Lowest level of a polyomino of 17 squares with free and hard walls

· · A B C ·
· D E F G ·
H I J K L M
N O P · · ·
· Q · · · ·

In the union of these 17 unit squares, a particle has the energy ∫|∇ψ|² + ∮αψ², so that ∂ψ/∂n + αψ = 0 on the boundary. Here α = ∞ (hard, ψ = 0) along the top of M; and α = 0 (free, or Neumann) on every other wall. Bound the lowest eigenvalue λ, in the continuum. Where is the coarse lower bound's slack?

Bounds are rounded outwards (lower ones down, upper ones up). Gaps come from the printed bounds.

Along a straight run of squares, the energy per unit probability is at least the lowest level of an interval with the same length and end coefficients.

direction | runs | length | α at the ends | level ≥
along x | ABC, NOP | 3 | 0, 0 | 0
along x | DEFG | 4 | 0, 0 | 0
along x | HIJKLM | 6 | 0, 0 | 0
along x | Q | 1 | 0, 0 | 0
along y | AEJP, DIOQ | 4 | 0, 0 | 0
along y | BFK, CGL | 3 | 0, 0 | 0
along y | HN | 2 | 0, 0 | 0
along y | M | 1 | 0, ∞ | 2.4674

No square's two runs are cheaper than A's, so slicing gives only λ ≥ 0.

From above, try a piecewise bilinear ψ with these corner values:

 ·  · 14 13 11 10  ·
 · 16 15 13 10  9  ·
19 17 16 13  9  0  0
19 18 17 15  8  3  1
19 19 18 17  ·  ·  ·
 · 19 19  ·  ·  ·  ·

Summed over A to Q, ∫|∇ψ|² = (16 + 40 + 12 + 12 + 40 + 76 + 364 + 16 + 12 + 52 + 192 + 316 + 34 + 4 + 12 + 28 + 4)/6 = 205 and ∫ψ² = (6814 + 4990 + 3606 + 9222 + 7330 + 4594 + 1930 + 11998 + 10410 + 8398 + 4650 + 1054 + 52 + 12658 + 11670 + 10114 + 12658)/36 = 3393. So λ ≤ 205/3393 ≤ 0.06042.

Hersch's method gives each shared edge its own number p, and adds p∫ψ² over that edge to the energy on one side and −p∫ψ² on the other, which changes nothing in total. Each square then separates into intervals with these Robin coefficients at their ends (α at walls), and λ is at least the lowest square's level. The table gives each interval's two coefficients and its ground state, with rounded constants and coordinates measured within the square, and adds up the exact levels, each rounded down.

square | x ends: ground state | y ends: ground state | level ≥
A | (0, 0.06): cos(0.243x) | (−0.03, 0): cosh(0.174(1−y)) | 0.0588 − 0.0304 = 0.0284
B | (−0.06, 0.06): exp(−0.06x) | (0.04, 0): cos(0.199(1−y)) | −0.0036 + 0.0394 = 0.0358
C | (−0.06, 0): cosh(0.247(1−x)) | (0.1, 0): cos(0.311(1−y)) | −0.0613 + 0.0967 = 0.0354
D | (0, 0.09): cos(0.296x) | (−0.05, 0): cosh(0.225(1−y)) | 0.0873 − 0.0509 = 0.0364
E | (−0.09, 0.11): cos(0.100x + 0.73) | (−0.01, 0.03): cos(0.140y + 0.071) | 0.0100 + 0.0195 = 0.0295
F | (−0.11, 0.18): cos(0.221x + 0.46) | (0.03, −0.04): cosh(0.106y + 0.29) | 0.0490 − 0.0113 = 0.0377
G | (−0.18, 0): cosh(0.437(1−x)) | (0.38, −0.1): cos(0.470y − 0.68) | −0.1914 + 0.2210 = 0.0296
H | (0, 0.05): cos(0.222x) | (−0.02, 0): cosh(0.142(1−y)) | 0.0491 − 0.0202 = 0.0289
I | (−0.05, 0.06): cos(0.0835x + 0.54) | (−0.02, 0.05): cos(0.169y + 0.12) | 0.0069 + 0.0287 = 0.0356
J | (−0.06, 0.19): cos(0.337x + 0.18) | (−0.09, 0.01): cosh(0.288(1−y) + 0.035) | 0.1136 − 0.0832 = 0.0304
K | (−0.19, 0.32): cos(0.258x + 0.64) | (0, −0.03): cosh(0.174y) | 0.0663 − 0.0304 = 0.0359
L | (−0.32, 1.43): sin(0.687(1−x) + 0.45) | (0, −0.38): cosh(0.658y) | 0.4720 − 0.4334 = 0.0386
M | (−1.43, 0): cosh(1.56(1−x)) | (0, ∞): cos(πy/2) | −2.4388 + 2.4674 = 0.0286
N | (0, 0.01): cos(0.0998x) | (0, 0.02): cos(0.141y) | 0.0099 + 0.0198 = 0.0297
O | (−0.01, 0.05): cos(0.197x + 0.051) | (−0.03, 0.02): cosh(0.103(1−y) + 0.20) | 0.0389 − 0.0107 = 0.0282
P | (−0.05, 0): cosh(0.225(1−x)) | (0, 0.09): cos(0.296y) | −0.0509 + 0.0873 = 0.0364
Q | (0, 0): 1 | (0, 0.03): cos(0.172y) | 0.0297

Hence λ ≥ 0.0282, set by O. Subdividing tightens this. Each row below uses the optimal p on its grid for the lower bound, and Rayleigh–Ritz with piecewise biquadratic functions for the upper one. Graded parts grow as 1:3:5:… from both ends.

parts per side | numbers p | functions | lower | upper | gap/upper | time
1 | 23 | 88 | 0.0324 | 0.0512 | 37% | 10 ms
2 equal | 114 | 312 | 0.0365 | 0.0488 | 25% | 20 ms
4 graded | 500 | 1168 | 0.0408 | 0.0464 | 12% | 60 ms
8 graded | 2088 | 4512 | 0.0430 | 0.0454 | 5.3% | 0.2 s
16 graded | 8528 | 17728 | 0.04402 | 0.04501 | 2.2% | 0.9 s

With undivided squares, the best p makes all 17 levels equal, and their Lagrange multipliers act as probabilities. On the best trial state the 17 inequalities have a total slack of 0.04501 − 0.0324 ≈ 0.013. The shares, uncertified, are:

square | multiplier | trial probability | slack
Q | 8.6% | 9.5% | 0.2%
N | 8.6% | 9.4% | 0.1%
H | 8.4% | 9.1% | 0.2%
O | 8.2% | 8.9% | 0.3%
I | 7.7% | 8.2% | 0.4%
P | 7.5% | 7.9% | 1.8%
D | 7.1% | 7.4% | 0.5%
J | 6.6% | 6.7% | 1.0%
E | 6.1% | 6.1% | 0.8%
A | 5.8% | 5.7% | 0.7%
B | 5.2% | 4.7% | 1.2%
F | 4.8% | 4.3% | 2.9%
K | 4.6% | 4.1% | 4.2%
C | 4.7% | 3.8% | 1.2%
G | 3.7% | 2.6% | 45.2%
L | 2.1% | 1.5% | 26.3%
M | 0.3% | 0.1% | 13.0%